Choosing N-representability conditions beyond P, Q and G: 6 electrons in 6 orbitals of the benzenium ion with its C6–H12 and C6–H13 bonds stretched to 1.45 Å

The benzenium ion (C₆H₇⁺, SMILES C1=C[CH+]C=CC1, with its heavy atoms numbered from the left), with its C6–H12 and C6–H13 bonds stretched from 1.10 to 1.45 Å. Bond lengths in Å: C3–C4 1.40; C4–C5 1.37. We keep 6 electrons in 6 localized RHF/6-31G orbitals, and freeze the other 36. Filled in the mean field: 1 = σ(C6–H12), 2 = σ(C6–H13), 3 = π(C3–C4–C5). Empty: 4 = σ*(C6–H12), 5 = σ*(C6–H13), 6 = π*(C4–C5).

H = Σ h_pq E_pq + ½ Σ (pq|rs)(E_pq E_rs − δ_qr E_ps), where E_pq = a_p†a_q + b_p†b_q, and a and b annihilate up and down electrons. Our bounds are for this finite model, defined by these rounded integrals, with h_pq = h_qp, (pq|rs) = (qp|rs) = (rs|pq) and all others zero. Repulsion integrals under 15 were replaced by their mean field. All energies are in millihartree.
h11 = −2400, h22 = −2400, h33 = −1818, h44 = −1888, h55 = −1888, h66 = −1652, h12 = −113, h13 = −31, h14 = −216, h15 = −51, h16 = −32, h23 = 31, h24 = −51, h25 = −216, h26 = 32, h34 = −29, h35 = 29, h36 = 125, h45 = 11
(11|11) = 541, (11|22) = 360, (11|33) = 202, (11|44) = 539, (11|55) = 356, (11|66) = 255, (22|22) = 541, (22|33) = 202, (22|44) = 356, (22|55) = 539, (22|66) = 255, (33|33) = 406, (33|44) = 193, (33|55) = 193, (33|66) = 401, (44|44) = 584, (44|55) = 355, (44|66) = 244, (55|55) = 584, (55|66) = 244, (66|66) = 485
(12|12) = 21, (14|14) = 153, (15|15) = 15, (16|16) = 15, (24|24) = 15, (25|25) = 153, (26|26) = 15, (36|36) = 104, (45|45) = 15
(11|12) = 27, (11|15) = 18, (11|16) = 48, (11|24) = 17, (11|25) = 87, (11|26) = −16, (11|34) = 15, (11|36) = −39, (11|46) = 16, (11|56) = −18, (22|12) = 27, (22|14) = 87, (22|15) = 17, (22|16) = 16, (22|24) = 18, (22|26) = −48, (22|35) = −15, (22|36) = −39, (22|46) = 18, (22|56) = −16, (33|14) = 29, (33|16) = −24, (33|25) = 29, (33|26) = 24, (33|36) = 30, (44|12) = 25, (44|14) = −27, (44|15) = 17, (44|16) = 50, (44|24) = 15, (44|25) = 91, (44|26) = −19, (44|34) = 17, (44|36) = −35, (44|56) = −20, (55|12) = 25, (55|14) = 91, (55|15) = 15, (55|16) = 19, (55|24) = 17, (55|25) = −27, (55|26) = −50, (55|35) = −17, (55|36) = −35, (55|46) = 20, (66|13) = 23, (66|14) = 43, (66|16) = −32, (66|23) = −23, (66|25) = 43, (66|26) = 32, (66|36) = −47
(12|15) = 16, (12|24) = 16, (12|45) = 15, (14|25) = 45, (14|46) = 26, (25|56) = −26

How cheaply can we bound the energy E of the lowest singlet to within 0.15? The variational 2-RDM (two-electron reduced density matrix) lower bound, or bootstrap, is a semidefinite program. Its unknowns are the one- and two-body moments (expectation values), and it minimizes ⟨H⟩ under conditions that the true state meets. The moments that it finds, the minimizer, need not be those of any state. They can be taken real, and averaged over spin rotations. We start with the sum rules ⟨N⟩ = 6, ⟨E_pq N⟩ = 6⟨E_pq⟩ and ⟨S²⟩ = 0, and with ⟨O†O⟩ ≥ 0 for every O that removes two electrons (the P condition), adds two (Q) or moves one (G). At each step we try further conditions, going on to larger ones, up to a limit, if none gains much. We shortlist them by their results, and from that list keep the cheapest that meets the target, or else the cheapest that gains at least half as much as the best.

For orbital 1, say, α1 = a1†a1, β1 = b1†b1, α1′ = 1 − α1, n1 = E11, and m1 = 2 − n1. A configuration lists the number of electrons in each orbital. The upper bound comes from a trial state, here the lowest singlet eigenvector, at −8797.865. Its main configurations, with their weights rounded down, are 222000 93.5%, 022200 1.9%, 202020 1.9%, 220002 1.8%, 112110 0.27%, 221001 0.10%. Numbers are computed in floating point unless they are called proved. Proved bounds are rounded outwards. Unproved energies and gains can be off by 1 in their last digit, as we round them so that they add up. Working uses the printed numbers, an expectation value given without working uses the unrounded moments, and a 0 may be a small number rounded.

Step 1. P, Q and G give −8800.452, which leaves a gap of 2.587. We show a few of the moments, rounded, in units of 10⁻⁴. We mostly pick ones that differ a lot from the trial state's, or that a test below depends on.
moment | meaning | trial state | minimizer
m1m3 | holes in σ(C6–H12) times holes in π(C3–C4–C5) | 19 | 192
m1n4 | holes in σ(C6–H12) times electrons in σ*(C6–H12) | 845 | 915
m1n6 | holes in σ(C6–H12) times electrons in π*(C4–C5) | 23 | 208
m2n6 | holes in σ(C6–H13) times electrons in π*(C4–C5) | 23 | 208
E41² | a pair from σ(C6–H12) to σ*(C6–H12) | −2813 | −2881
E54² | a pair from σ*(C6–H12) to σ*(C6–H13) | 45 | 133
E51E42 | electrons from σ(C6–H12) to σ*(C6–H13) and from σ(C6–H13) to σ*(C6–H12) | 327 | 167
Against the trial state, the minimizer changes the terms of H that move no electrons by +5.65. Among the others, it saves most on moving two electrons from σ(C6–H12) and σ(C6–H13) to σ*(C6–H12) and σ*(C6–H13) (−1.06), then a pair from σ(C6–H12) to σ*(C6–H12) (−1.04), then a pair from σ(C6–H13) to σ*(C6–H13) (−1.04).
With K = n4 + n5 + n6 electrons excited, ⟨K(K − 1)⟩/⟨K⟩ would be 1 for double excitations alone. It is 1.08 in the trial state and 1.67 in the minimizer, whose excitations come in larger bunches.

Erdahl's T1 condition is ⟨O†O + OO†⟩ ≥ 0 for any sum O of products of three annihilators. The three-body terms cancel. T2 is like T1, but for products of a creator followed by two annihilators. The negative eigenvalues of the whole T1 matrix, over spin orbitals, add up to −1076 in those units, with most weight on products of the orbitals 145 (8%), 245 (8%), 146 (8%) and 256 (8%). Those of T2 add up to −4657, led by 1†25 (4%), 2†14 (4%), 6†36 (3%) and 4†25 (3%).

To find the numbered tests, we scan thousands of simple inequalities at the minimizer, and pick a few that it breaks, favouring short ones with a large estimated gain.

(1) This tests the amplitude for moving a pair from σ*(C6–H12) to σ*(C6–H13) with the T1 operators u = a1a4b4 and v = a1a5b5, writing (u,v) for ⟨u†v + vu†⟩.
(u,u) = ⟨α1α4β4 + α1′α4′β4′⟩ = ⟨α1′ − α1′α4 − α1′β4 + α4β4⟩ = 240 − 236 − 222 + 221 = 3
(v,v) = ⟨α1α5β5 + α1′α5′β5′⟩ = ⟨α1′ − α1′α5 − α1′β5 + α5β5⟩ = 240 − 33 − 32 + 221 = 396
(u,v) = ⟨a5†b5†b4a4⟩ = 66
For O = 7u − v, (O,O) = 49(3) + 396 − 14(66) = −381, which is impossible. The trial state gives 253.

T2′ extends T2 by letting each of its two squares add its own single annihilators, on any of the same orbitals, to O. Braces limit O to some orbitals. Three sets in braces give the orbitals for each of O's three factors. We can ask that a few orbitals have a positive reduced density matrix, with only the electron numbers and spins that the other orbitals can complete. Its higher moments are new unknowns, shared with any other condition on those orbitals.
A condition's cost is its number of Lagrange multipliers: one for an equation or inequality, and r(r + 1)/2 for each spin block with r rows, which makes 2034 for P, Q and G. Its least eigenvalue is that of its matrix at the current minimizer, in the moments' units, with a row for each distinct product of operators. Its gain is the rise in the bound when we add it and solve again. A density matrix has a row for each allowed state. Higher moments are chosen to make the least eigenvalue as large as possible, even where kept conditions share them.
To search for good orbitals for a type of condition, we estimate the gains of many choices, solve with up to three of the most promising, and list the best. Other candidates may just take the orbitals of a numbered test. In all we solve with 15 conditions, and list 7.
condition | cost | least eigenvalue | gain
T1 on {1,4,5} | 37 | −9.5 | 0.111
T2 on {2,6} | 39 | −0.22 | 0.000
T2′ on {2,5}†{4}{1,4} | 108 | −21 | 0.164
T1 on {1,2}{4,5}{1,2,5} | 115 | −30 | 0.641
(1) for every choice of orbitals | 120 | – | 0.098
density matrices of {1,2,4}, {1,2,5} and {1,4,6} | 315 | −2.0 | 0.821
T2 on {1,2,4}†{2,5}{1,2,5} | 345 | −33 | 0.588
We keep T1 on {1,2}{4,5}{1,2,5}, and the gap falls to 1.946.

Step 2.
moment | meaning | trial state | minimizer
m2n6 | holes in σ(C6–H13) times electrons in π*(C4–C5) | 23 | 223
m3n5 | holes in π(C3–C4–C5) times electrons in σ*(C6–H13) | 25 | 224
m3n6 | holes in π(C3–C4–C5) times electrons in π*(C4–C5) | 802 | 862
E63² | a pair from π(C3–C4–C5) to π*(C4–C5) | −2760 | −2838
E41E52 | electrons from σ(C6–H12) to σ*(C6–H12) and from σ(C6–H13) to σ*(C6–H13) | −1041 | −1140
⟨K(K − 1)⟩/⟨K⟩ is 1.63, against 1.08 in the trial state.

The negative eigenvalues of T1 add up to −963, led by 146 (10%), 256 (9%), 235 (8%) and 124 (7%). Those of T2 add up to −4035, led by 6†36 (4%), 6†25 (3%), 2†14 (3%) and 6†14 (3%).

(2) This tests the amplitude for moving an electron from σ(C6–H13) to π*(C4–C5) with the T1 operators u = b2a3a6, v = a3a6b6 and w = a3a5b5.
(u,u) = ⟨β2α3α6 + β2′α3′α6′⟩ = ⟨α6 + β2′α3′ − β2′α6 − α3′α6⟩ = 228 + 54 − 56 − 219 = 7
(v,v) = ⟨α3α6β6 + α3′α6′β6′⟩ = ⟨α3′ − α3′α6 − α3′β6 + α6β6⟩ = 228 − 219 − 212 + 217 = 14
(w,w) = ⟨α3α5β5 + α3′α5′β5′⟩ = ⟨α3′ − α3′α5 − α3′β5 + α5β5⟩ = 228 − 57 − 56 + 214 = 329
(u,v) = ⟨−b6†b2α3′ + b6†b2α6⟩ = −12 + (−3) = −15
(u,w) = ⟨a5†b5†b2a6⟩ = 18
(v,w) = ⟨a6†b6†b5a5⟩ = 37
For O = 7u + 6v − w, (O,O) = 49(7) + 36(14) + 329 + 84(−15) − 14(18) − 12(37) = −780, which is impossible. The trial state gives 282.

Doublet or quartet limits O to that spin.
We solve with 17 conditions, and list 8.
condition | cost | least eigenvalue | gain
(2) with any coefficients | 6 | −9.0 | 0.053
T2 on {1,2} | 39 | 5.6 | 0.000
density matrix of {2,5,6} | 105 | −2.3 | 0.260
T2 on {2,6}†{2,5}{5,6} | 126 | −15 | 0.121
T1 on {2,3,5,6} | 220 | −20 | 0.343
doublet T2 on {1,2,3}†{1,2}{4,5} | 300 | −16 | 0.138
density matrices of {1,2,4}, {1,2,5} and {1,4,6} | 315 | −2.0 | 0.438
T1 on {2,3}{1,2,6}{3,5,6} | 396 | −29 | 0.472
We keep the density matrix of {2,5,6}, and the gap falls to 1.686.

Step 3.
moment | meaning | trial state | minimizer
m1n6 | holes in σ(C6–H12) times electrons in π*(C4–C5) | 23 | 207
m3n4 | holes in π(C3–C4–C5) times electrons in σ*(C6–H12) | 25 | 209
m3n6 | holes in π(C3–C4–C5) times electrons in π*(C4–C5) | 802 | 854
E63² | a pair from π(C3–C4–C5) to π*(C4–C5) | −2760 | −2825
E41E52 | electrons from σ(C6–H12) to σ*(C6–H12) and from σ(C6–H13) to σ*(C6–H13) | −1041 | −1136
⟨K(K − 1)⟩/⟨K⟩ is 1.48, against 1.08 in the trial state.

The negative eigenvalues of T1 add up to −730, led by 146 (9%), 124 (9%), 134 (8%) and 256 (8%). Those of T2 add up to −2938, led by 6†36 (4%), 4†14 (3%), 6†14 (3%) and 1†36 (3%).

(3) This tests the amplitude for moving an electron from σ(C6–H12) to π*(C4–C5) with the T1 operators u = b1a3a6, v = b1a3a4, w = a3b4a6 and x = a3a6b6.
(u,u) = ⟨β1α3α6 + β1′α3′α6′⟩ = ⟨α6 + β1′α3′ − β1′α6 − α3′α6⟩ = 224 + 49 − 52 − 217 = 4
(v,v) = ⟨β1α3α4 + β1′α3′α4′⟩ = ⟨α4 + β1′α3′ − β1′α4 − α3′α4⟩ = 235 + 49 − 214 − 54 = 16
(w,w) = ⟨α3β4α6 + α3′β4′α6′⟩ = ⟨α3′ − α3′β4 − α3′α6 + β4α6⟩ = 226 − 50 − 217 + 51 = 10
(x,x) = ⟨α3α6β6 + α3′α6′β6′⟩ = ⟨α3′ − α3′α6 − α3′β6 + α6β6⟩ = 226 − 217 − 210 + 213 = 12
(u,v) = ⟨a6†a4 − a6†a4β1′ − a6†a4α3′⟩ = −31 − (−5) − (−18) = −8
(u,w) = ⟨b4†b1α3′ − b4†b1α6⟩ = −4 − (−5) = 1
(u,x) = ⟨−b6†b1α3′ + b6†b1α6⟩ = −(−9) + 2 = 11
(v,w) = ⟨−a6†b4†b1a4⟩ = 12
(v,x) = ⟨a6†b6†b1a4⟩ = 0
(w,x) = ⟨b6†b4α3′ − b6†b4α6⟩ = −16 − (−11) = −5
For O = 2u + v − w − x, (O,O) = 4(4) + 16 + 10 + 12 + 4(−8) − 4(1) − 4(11) − 2(12) − 2(0) + 2(−5) = −60, which is impossible. The trial state gives 25.5.

A triangle inequality says that the probabilities of an occupation pattern on three spin orbitals and of its opposite have a nonnegative sum.
We solve with 23 conditions, and list 11.
condition | cost | least eigenvalue | gain
(3) with any coefficients | 10 | −9.2 | 0.061
density matrix of {1,4,6} | 105 | −2.0 | 0.270
doublet T2 on {1,2,6}†{1}{1,4,5} | 120 | −14 | 0.057
T1 on {4}{1,2,3}{1,4,6} | 120 | −21 | 0.228
T2 on {1,6}†{1,6}{3,4,6} | 308 | −14 | 0.194
T1 on {2,3}{1,2,6}{3,5,6} | 396 | −14 | 0.268
density matrices of {1,3,6}, {1,4,6}, {2,3,6} and {3,4,6} | 420 | −2.9 | 0.433
all triangle inequalities | 440 | 0.81 | 0.000
T1 on {1,2,4,5,6} | 875 | −25 | 0.731
doublet T2 on {1,2,4,6}†{1,2}{1,4,5} | 990 | −20 | 0.270
T2 on {1,2,4,5,6}†{1,2}{4,5} | 1030 | −20 | 0.410
We keep the density matrices of {1,3,6}, {1,4,6}, {2,3,6} and {3,4,6}, and the gap falls to 1.253.

Step 4. The unit is now 10⁻⁵.
moment | meaning | trial state | minimizer
m1n4 | holes in σ(C6–H12) times electrons in σ*(C6–H12) | 8449 | 8758
m3n4 | holes in π(C3–C4–C5) times electrons in σ*(C6–H12) | 249 | 547
m3n5 | holes in π(C3–C4–C5) times electrons in σ*(C6–H13) | 249 | 555
E63² | a pair from π(C3–C4–C5) to π*(C4–C5) | −27602 | −28056
E41E52 | electrons from σ(C6–H12) to σ*(C6–H12) and from σ(C6–H13) to σ*(C6–H13) | −10408 | −11373
Against the trial state, the minimizer changes the terms of H that move no electrons by +3.27. Among the others, it saves most on moving two electrons from σ(C6–H12) and σ(C6–H13) to σ*(C6–H12) and σ*(C6–H13) (−0.87), then a pair from π(C3–C4–C5) to π*(C4–C5) (−0.47), then a pair from σ(C6–H12) to σ*(C6–H12) (−0.44).

The negative eigenvalues of T1 add up to −3871, led by 124 (10%), 356 (9%), 125 (9%) and 346 (8%). Those of T2 add up to −15240, led by 2†14 (4%), 4†25 (4%), 5†14 (4%) and 1†25 (3%).

(4) This tests the amplitude for moving an electron from σ(C6–H13) to π(C3–C4–C5) with the T1 operators u = a1a3a4, v = a1a2a4 and w = a3a4a6.
(u,u) = ⟨α1α3α4 + α1′α3′α4′⟩ = ⟨α4 + α1′α3′ − α1′α4 − α3′α4⟩ = 2316 + 111 − 2264 − 149 = 14
(v,v) = ⟨α1α2α4 + α1′α2′α4′⟩ = ⟨α4 + α1′α2′ − α1′α4 − α2′α4⟩ = 2316 + 148 − 2264 − 162 = 38
(w,w) = ⟨α3α4α6 + α3′α4′α6′⟩ = ⟨α3′ − α3′α4 − α3′α6 + α4α6⟩ = 2214 − 149 − 2138 + 103 = 30
(u,v) = ⟨−a3†a2α1′ + a3†a2α4⟩ = −39 + (−25) = −64
(u,w) = ⟨−a6†a1α3′ + a6†a1α4⟩ = −(−46) + (−18) = 28
(v,w) = ⟨−a3†a6†a2a1⟩ = 2
For O = 3u + 2v − w, (O,O) = 9(14) + 4(38) + 30 + 12(−64) − 6(28) − 4(2) = −636, which is impossible. The trial state gives 160. Mixing in 636/796 ≈ 80% of the trial state would repair it, so alone it can close at most that much of the gap.

We solve with 14 conditions, and list 8.
condition | cost | least eigenvalue | gain
(4) alone | 1 | – | 0.025
T2 on {1,2} | 39 | 94 | 0.000
T1 on {1,4}{1,2,5}{2,4,5} | 181 | −63 | 0.155
T2′ on {1,2,5}†{4}{1,2,4} | 297 | −54 | 0.091
density matrices of {1,2,4}, {1,2,5}, {1,3,4} and {2,4,5} | 420 | −5.3 | 0.253
all triangle inequalities | 440 | 13 | 0.000
T2 on {2,4,5}†{1,4}{1,2,4,5} | 786 | −76 | 0.209
T1 on {1,2,4,5,6} | 875 | −99 | 0.453
We keep the density matrices of {1,2,4}, {1,2,5}, {1,3,4} and {2,4,5}, and the gap falls to 1.000.

Step 5.
moment | meaning | trial state | minimizer
m2m3 | holes in σ(C6–H13) times holes in π(C3–C4–C5) | 191 | 421
m3n5 | holes in π(C3–C4–C5) times electrons in σ*(C6–H13) | 249 | 500
m3n6 | holes in π(C3–C4–C5) times electrons in π*(C4–C5) | 8018 | 8331
E32 | an electron from σ(C6–H13) to π(C3–C4–C5) | −118 | −253
E41E52 | electrons from σ(C6–H12) to σ*(C6–H12) and from σ(C6–H13) to σ*(C6–H13) | −10408 | −11361

The negative eigenvalues of T1 add up to −2900, led by 124 (10%), 356 (10%), 125 (8%) and 134 (8%). Those of T2 add up to −11046, led by 3†25 (4%), 5†14 (4%), 1†36 (4%) and 1†25 (4%).

(5) This tests the amplitude for moving an electron from σ(C6–H13) to π(C3–C4–C5) with the T1 operators u = a2a5a6 and v = a3a5a6.
(u,u) = ⟨α2α5α6 + α2′α5′α6′⟩ = ⟨α2′ − α2′α5 − α2′α6 + α5α6⟩ = 2286 − 2245 − 116 + 94 = 19
(v,v) = ⟨α3α5α6 + α3′α5′α6′⟩ = ⟨α3′ − α3′α5 − α3′α6 + α5α6⟩ = 2177 − 134 − 2115 + 94 = 22
(u,v) = ⟨−a3†a2 + a3†a2α5 + a3†a2α6⟩ = −(−126) + (−113) + 41 = 54
For O = u − v, (O,O) = 19 + 22 − 2(54) = −67, which is impossible. The trial state gives 23. So alone it can close at most 67/90 ≈ 74% of the gap.

We solve with 22 conditions, and list 10.
condition | cost | least eigenvalue | gain
(5) alone | 1 | – | 0.014
T2′ on {2,3}†{2,5}{3,5} | 231 | −36 | 0.013
T2 on {1,2}†{1,2}{1,4,5} | 308 | −23 | 0.029
density matrices of {1,3,5}, {1,4,5}, {2,3,5} and {3,5,6} | 420 | −4.3 | 0.077
T2 on {2,3,5} | 423 | −54 | 0.033
T1 on {1,2,4,5,6} | 875 | −84 | 0.247
doublet T2 on {1,2,3,6}†{1,2}{1,4,5} | 990 | −57 | 0.061
doublet T2 on {1,2,3,6}†{1,2,4}{1,2,5} | 1596 | −59 | 0.071
density matrices of {1,2,4,5} and {2,3,5,6} | 1720 | −2.1 | 0.517
T2 on {1,2,4,5}†{1,2,5}{1,4,5} | 1896 | −53 | 0.156
We keep the density matrices of {1,2,4,5} and {2,3,5,6}, and the gap falls to 0.483.

Step 6. The unit is now 10⁻⁴.
moment | meaning | trial state | minimizer
m3 | holes in π(C3–C4–C5) | 414 | 425
n6 | electrons in π*(C4–C5) | 413 | 424
n4n6 | electrons in σ*(C6–H12) times electrons in π*(C4–C5) | 21 | 32
E63² | a pair from π(C3–C4–C5) to π*(C4–C5) | −2760 | −2788
E41E52 | electrons from σ(C6–H12) to σ*(C6–H12) and from σ(C6–H13) to σ*(C6–H13) | −1041 | −1078

The negative eigenvalues of T1 add up to −123, led by 356 (15%), 124 (13%), 346 (11%) and 125 (9%). Those of T2 add up to −574, led by 1†36 (4%), 2†36 (4%), 6†16 (4%) and 6†26 (3%).

We solve with 17 conditions, and list 9.
condition | cost | least eigenvalue | gain
T2 on {1,2,3} | 423 | 5.1 | 0.000
all triangle inequalities | 440 | 1.5 | 0.000
doublet T2 on {1,4,5,6}†{1,6}{1,3,4,5,6} | 2080 | −3.7 | 0.009
T2 on {1,2,4,5,6}†{1,5}{1,2,4,5} | 2155 | −4.8 | 0.008
T2 on {1,3,4,6} | 2380 | −1.5 | 0.021
all of T1 | 2695 | −7.3 | 0.173
quartet T2 on {1,2,4,5,6}†{1,3,4,5,6}{2,3,4,5,6} | 2850 | −6.2 | 0.124
T2′ on {1,2,3,6} | 2928 | −4.7 | 0.035
T2 on {1,2,3,4,5,6}†{1,4,6}{1,2,3,4,5,6} | 15831 | −11 | 0.204
We keep all of T1, and the gap falls to 0.310.

Step 7.
moment | meaning | trial state | minimizer
m3 | holes in π(C3–C4–C5) | 414 | 421
n6 | electrons in π*(C4–C5) | 413 | 420
m3n4 | holes in π(C3–C4–C5) times electrons in σ*(C6–H12) | 25 | 30
E63² | a pair from π(C3–C4–C5) to π*(C4–C5) | −2760 | −2781
E41E52 | electrons from σ(C6–H12) to σ*(C6–H12) and from σ(C6–H13) to σ*(C6–H13) | −1041 | −1074
Against the trial state, the minimizer changes the terms of H that move no electrons by +0.88. Among the others, it saves most on moving two electrons from σ(C6–H12) and σ(C6–H13) to σ*(C6–H12) and σ*(C6–H13) (−0.30), then a pair from π(C3–C4–C5) to π*(C4–C5) (−0.21), then a pair from σ(C6–H12) to σ*(C6–H12) (−0.12).

The negative eigenvalues of T2 add up to −93, led by 6†36 (10%), 4†14 (7%), 5†25 (7%) and 6†66 (4%).

We solve with 4 conditions, and list 3.
condition | cost | least eigenvalue | gain
T2′ on {3,4,5,6}†{1,2,3,4,5,6}{1,2,3,4,5,6} | 14076 | −5.3 | 0.161
T2 on {1,2,3,4,5,6}†{1,4,6}{1,2,3,4,5,6} | 15831 | −3.4 | 0.088
doublet T2 on {1,2,3,5,6}†{1,2,3,4,5,6}{1,2,3,4,5,6} | 16290 | −3.6 | 0.117
We keep T2′ on {3,4,5,6}†{1,2,3,4,5,6}{1,2,3,4,5,6}, and the gap falls to 0.149.

These seven additions cost 19551, and meet the target. Leaving out each addition in turn would lose 0.000, 0.000, 0.002, 0.000, 0.043, 0.036 and 0.161. So the density matrices of {1,2,4}, {1,2,5}, {1,3,4} and {2,4,5}, the costliest that the target can spare, could now be dropped, which would save 420 and leave a gap of 0.149. For comparison, P, Q and G would leave 0.479 with all of T1 at a cost of 2695, or 0.073 with all of T2′ at a cost of 30201.

For the conditions that we kept, the Lagrange multipliers write H as a constant plus terms with nonnegative expectation values (a sum-of-squares certificate, too long to print). Rounding them and the trial state, checking in exact arithmetic and rounding the result outwards proves −8798.014 ≤ E ≤ −8797.864.
Evaluating the certificate in the trial state shows where the remaining gap is, rounded so as to add up: 0.004 in P, 0.008 in Q, 0.033 in G, 0.004 in the density matrices of {1,3,6}, {1,4,6}, {2,3,6} and {3,4,6}, 0.032 in the density matrices of {1,2,4,5} and {2,3,5,6}, 0.016 in all of T1 and 0.052 in T2′ on {3,4,5,6}†{1,2,3,4,5,6}{1,2,3,4,5,6}. The other conditions have under 0.001 each.